Two-electron density-matrix bounds for quintet FeSi at 2.6 Å, (10e, 9o)

The bond is stretched from 2.15 to 2.6 Å. H is the Coulomb Hamiltonian of 10 electrons in the 9 natural orbitals of a ⁵A₂ CASSCF/cc-pVDZ solution, with 15 inner orbitals (9 a₁, 3 b₁, 3 b₂) kept full. This finite model is defined by its integrals in double precision, and its lower bounds say nothing about the continuum.

Orbitals (C2v labels; main atomic weights):
1 (a₁): Si 3sσ
2 (a₁): σ; Fe 4s 49%, Si 3p 38%
3 (b₁), 4 (b₂): π; Fe 3d 57%, Si 3p 42%
5 (a₁): Fe 3dσ
6 (a₂): Fe 3dδ
7 (b₁), 8 (b₂): π*; Si 3p 54%, Fe 3d 43%
9 (a₁): σ*; Si 3p 52%, Fe 4s 30%, non-valence 16%

The determinant Φ with occupations |221211100⟩ and unpaired spins up lies at −1551.0802 hartree. E is H's lowest quintet eigenvalue, in millihartree (mEh) from there, and −E will be called the correlation energy. How closely does each positivity condition bound E, and what does it forbid?

Energy bounds are rounded outwards (lower ones down, upper ones up). The gaps and percentages that follow come from the printed numbers, and are rounded down where marked ≥.

⟨H⟩ is linear in the one- and two-electron density matrices (the moments), so its minimum under conditions that every state obeys is a lower bound, here certified in interval arithmetic. The minimizing moments are called the optimum. With annihilators a, occupations n = a†a and their total N, ⟨B†B⟩ ≥ 0 for any linear combination B of monomials aa (D), a†a† (Q) or a†a (G). For aaa (T1) or a†aa (T2), the three-electron terms cancel in ⟨B†B + BB†⟩ ≥ 0. With S_z = S = 2, the sum rules are ⟨X(N↑ − 7)⟩ = ⟨X(N↓ − 3)⟩ = ⟨XS₊⟩ = 0 for X = 1 or a†a. They fix 21 ↑↑, 21 ↑↓ and 3 ↓↓ electron pairs, and 1, 12 and 15 hole pairs. The 1,279 distinct moments fill blocks of these sizes.
operators | A₁ | A₂ | B₁ | B₂
D, Q, ΔS_z = 0 | 25 | 16 | 20 | 20
D, Q, ΔS_z = ±1 | 8 | 8 | 10 | 10
G, ΔS_z = 0 | 50 | 32 | 40 | 40
G, ΔS_z = ±1 | 25 | 16 | 20 | 20
T1, ΔS_z = ±1/2 | 80 | 80 | 82 | 82
T1, ΔS_z = ±3/2 | 16 | 24 | 22 | 22
T2, ΔS_z = ±1/2 | 276 | 249 | 264 | 264
T2, ΔS_z = ±3/2 | 80 | 80 | 82 | 82

Full CI (680 ⁵A₂ functions) gives a state Ψ with the leading weights |221211100⟩ 0.183, |222111010⟩ 0.183, |221111110⟩ 0.159, |221011120⟩ 0.097, |220111210⟩ 0.097, |211111111⟩ 0.047 and occupations 1.997, 1.630, 1.124, 1.124, 1.001, 1.000, 0.876, 0.876, 0.373. With such a weight, Φ may lie well above the Hartree–Fock determinant, which would make relative gaps look smaller. Ψ proves E ≤ −257.709 and is numerically exact, so a lower bound's gap to that is its own slack. Among cheaper upper bounds, CISD (127 functions) gives −221, CISDT (391 functions) gives −234 and CISDTQ (621 functions) gives −257.631, with excitations counted by orbital occupations.

In the ladder, Pauli caps each spin orbital at one electron. An eigenvalue is the least value of a condition's mean square over B with coefficients of norm 1, and the last column has those below −10⁻⁵ of the next two conditions, at each optimum.
conditions | E ≥ | gap | gap over −E | seconds | eigenvalues
D | −9193 | 8935.291 | 3467% | 1.0 | Q −4.0, G −23
D+Pauli | −7655 | 7397.291 | 2870% | 1.0 | Q −1.0, G −7.3
DQ | −2201 | 1943.291 | 754% | 1.0 | G −1.6, T1 −0.33
DG | −298.3 | 40.591 | 16% | 1.2 | Q −0.17, T1 −0.13
DQG | −266.73 | 9.021 | 3.5% | 1.4 | T1 −0.026, T2 −0.032
DQG+T1 | −262.65 | 4.941 | 1.9% | 2.7 | T2 −0.010
DQG+T2 | −259.201 | 1.492 | 0.58% | 16 | T1 −0.0034
DQG+T1+T2 | −258.880 | 1.171 | 0.45% | 18 | –

D alone lets orbital 5 [Fe 3dσ] hold 4.74 electrons, and Pauli closes 17% of the D gap.

The D+Pauli optimum violates Q, for example on orbitals 7, 8 [π*]. For B = a†₇↑a†₈↑, B†B = (1−n₇↑)(1−n₈↑) = 1 − n₇↑ − n₈↑ + n₇↑n₈↑ has the mean 0.032 in Ψ, but −1.000 in that optimum. In all, Q closes 74% of the D+Pauli gap. Imposing this inequality alone gains next to nothing. All of Q on these 2 orbitals gains next to nothing.

The DQ optimum violates G, for example on orbitals 3, 4 [π] and 7, 8 [π*]. Take B₁ = a†₇↑a₈↓ and B₂ = a†₃↑a₄↓.
rounded mean of | Ψ | DQ
B₁†B₁ = (1−n₇↑)n₈↓ = n₈↓ − n₇↑n₈↓ | 0.018 | −0.122
B₂†B₂ = (1−n₃↑)n₄↓ = n₄↓ − n₃↑n₄↓ | 0.018 | −0.125
B₁†B₂ = a†₈↓a₇↑a†₃↑a₄↓ = a†₃↑a†₈↓a₇↑a₄↓ | −0.009 | −0.810
The last column's −0.125 for B₂ is already impossible, and the cross term makes it worse. For B = B₁ + B₂, ⟨B†B⟩ = −0.122 − 0.125 − 2×0.810 = −1.867, against 0.018 in Ψ. In all, G closes 99.5% of the DQ gap. Imposing this 2×2 block alone gains next to nothing. All of G on these 4 orbitals gives E ≥ −2179, or 1.1% of the gain from G.

The DG optimum violates Q, for example on orbitals 1 [Si 3sσ], 3 [π] and 7 [π*]. Take B₁ = a†₇↑a†₇↓, B₂ = a†₃↑a†₃↓ and B₃ = a†₁↑a†₁↓.
rounded mean of | Ψ | DG
B₁†B₁ = (1−n₇↑)(1−n₇↓) = 1 − n₇↑ − n₇↓ + n₇↑n₇↓ | 0.271 | 0.295
B₂†B₂ = (1−n₃↑)(1−n₃↓) = 1 − n₃↑ − n₃↓ + n₃↑n₃↓ | 0.147 | 0.147
B₃†B₃ = (1−n₁↑)(1−n₁↓) = 1 − n₁↑ − n₁↓ + n₁↑n₁↓ | 0.001 | 0.034
B₁†B₂ = a₇↓a₇↑a†₃↑a†₃↓ = a†₃↑a†₃↓a₇↓a₇↑ | −0.199 | −0.198
B₁†B₃ = a₇↓a₇↑a†₁↑a†₁↓ = a†₁↑a†₁↓a₇↓a₇↑ | −0.003 | −0.073
B₂†B₃ = a₃↓a₃↑a†₁↑a†₁↓ = a†₁↑a†₁↓a₃↓a₃↑ | 0.002 | −0.045
For B = B₁ + B₂ + B₃, the last column gives ⟨B†B⟩ = 0.295 + 0.147 + 0.034 − 2×0.198 − 2×0.073 − 2×0.045 = −0.156, against 0.019 in Ψ. In all, Q closes 78% of the DG gap. Imposing this 3×3 block alone gives E ≥ −295.9, or 7.6% of the gain from Q. All of Q on these 3 orbitals gives E ≥ −294.3, or 13% of that gain.

The DQG optimum violates T1, for example on orbitals 2 [σ], 5 [Fe 3dσ] and 9 [σ*]. Take B₁ = a₉↑a₅↑a₂↓ and B₂ = a₉↑a₅↓a₅↑ (braces are anticommutators).
rounded mean of | Ψ | DQG
{B₁†, B₁} = n₂↓n₅↑n₉↑ + (1−n₂↓)(1−n₅↑)(1−n₉↑) = 1 − n₂↓ − n₅↑ − n₉↑ + n₂↓n₅↑ + n₂↓n₉↑ + n₅↑n₉↑ | 0.011 | 0.005
{B₂†, B₂} = n₅↑n₅↓n₉↑ + (1−n₅↑)(1−n₅↓)(1−n₉↑) | 0.001 | −0.003
{B₁†, B₂} = −[n₅↑n₉↑ − (1−n₅↑)(1−n₉↑)]a†₂↓a₅↓ = (1 − n₅↑ − n₉↑)a†₂↓a₅↓ | −0.002 | −0.009
The last column's −0.003 for B₂ is already impossible, and the cross term makes it worse. For B = B₁ + B₂, ⟨B†B + BB†⟩ = 0.005 − 0.003 − 2×0.009 = −0.016, against 0.008 in Ψ. In all, T1 closes 45% of the DQG gap. Imposing this 2×2 block alone gains next to nothing. All of T1 on these 3 orbitals gives E ≥ −266.61, or 2.9% of the gain from T1.

The DQG optimum violates T2, for example on orbitals 6 [Fe 3dδ] and 9 [σ*]. For B = a†₉↑a₆↓a₆↑, {B†, B} = n₆↑n₆↓(1−n₉↑) + (1−n₆↑)(1−n₆↓)n₉↑ = n₉↑ + n₆↑n₆↓ − n₆↑n₉↑ − n₆↓n₉↑ has the rounded mean 0.000 in Ψ, but −0.007 in that optimum. In all, T2 closes 83% of the DQG gap. Imposing this inequality alone gives E ≥ −266.71, or 0.3% of the gain from T2. All of T2 on these 2 orbitals gives E ≥ −266.71, or 0.3% of that gain.

The DQG+T1 optimum violates T2, for example on orbitals 5 [Fe 3dσ], 6 [Fe 3dδ] and 7, 8 [π*]. Take B₁ = a†₇↑a₆↑a₅↓, B₂ = a†₇↑a₆↓a₅↑ and B₃ = a†₈↑a₆↓a₆↑.
rounded mean of | Ψ | DQG+T1
{B₁†, B₁} = n₅↓n₆↑(1−n₇↑) + (1−n₅↓)(1−n₆↑)n₇↑ = n₇↑ + n₅↓n₆↑ − n₅↓n₇↑ − n₆↑n₇↑ | 0.0859 | 0.0845
{B₂†, B₂} = n₅↑n₆↓(1−n₇↑) + (1−n₅↑)(1−n₆↓)n₇↑ | 0.0870 | 0.0760
{B₃†, B₃} = n₆↑n₆↓(1−n₈↑) + (1−n₆↑)(1−n₆↓)n₈↑ | 0.0000 | 0.0000
{B₁†, B₂} = [(1−n₇↑) + n₇↑]a†₅↓a†₆↑a₆↓a₅↑ = a†₅↓a†₆↑a₆↓a₅↑ | 0.0858 | 0.0787
{B₁†, B₃} = [n₆↑ + (1−n₆↑)]a†₅↓a†₈↑a₇↑a₆↓ = a†₅↓a†₈↑a₇↑a₆↓ | 0.0001 | 0.0036
{B₂†, B₃} = −[n₆↓ + (1−n₆↓)]a†₅↑a†₈↑a₇↑a₆↑ = −a†₅↑a†₈↑a₇↑a₆↑ | 0.0001 | 0.0002
For B = B₁ − B₂ − B₃, the last column gives ⟨B†B + BB†⟩ = 0.0845 + 0.0760 + 0.0000 − 2×0.0787 − 2×0.0036 + 2×0.0002 = −0.0037, against 0.0013 in Ψ. In all, T2 closes 76% of the DQG+T1 gap. Imposing this 3×3 block alone gains next to nothing. All of T2 on these 4 orbitals gains next to nothing.

The optima's moments, here and above, are uncertified. In this selection, n with no arrow counts both spins, and S is an orbital's spin.
rounded mean of | Ψ | DQG+T1+T2 | DQG+T1 | DQG | DQ
n₁ | 1.997 | 1.995 | 1.989 | 1.986 | 1.448
n₂ | 1.630 | 1.622 | 1.624 | 1.630 | 1.282
n₃, n₄ | 1.124 | 1.134 | 1.145 | 1.146 | 1.006
n₅ | 1.001 | 1.005 | 1.015 | 1.034 | 1.040
n₆ | 1.000 | 1.000 | 1.004 | 1.001 | 1.000
n₇, n₈ | 0.876 | 0.865 | 0.844 | 0.844 | 0.994
n₉ | 0.373 | 0.379 | 0.388 | 0.368 | 1.229
a†₉↑a†₉↓a₂↓a₂↑ | −0.255 | −0.252 | −0.251 | −0.273 | −0.014
a†₇↑a†₇↓a₃↓a₃↑ | −0.199 | −0.197 | −0.194 | −0.189 | −0.022
a†₉↑a†₉↓a₁↓a₁↑ | −0.023 | −0.024 | −0.038 | −0.040 | 0.003
S₅·S₆ | 0.249 | 0.248 | 0.244 | 0.239 | 0.111
S₃·S₇ | 0.145 | 0.142 | 0.135 | 0.135 | 0.120

So −258.880 ≤ E ≤ −257.709. CISD provably holds at least 221/266.73 ≥ 82.8% of the correlation energy by DQG, and 221/258.880 ≥ 85.3% by DQG+T1+T2.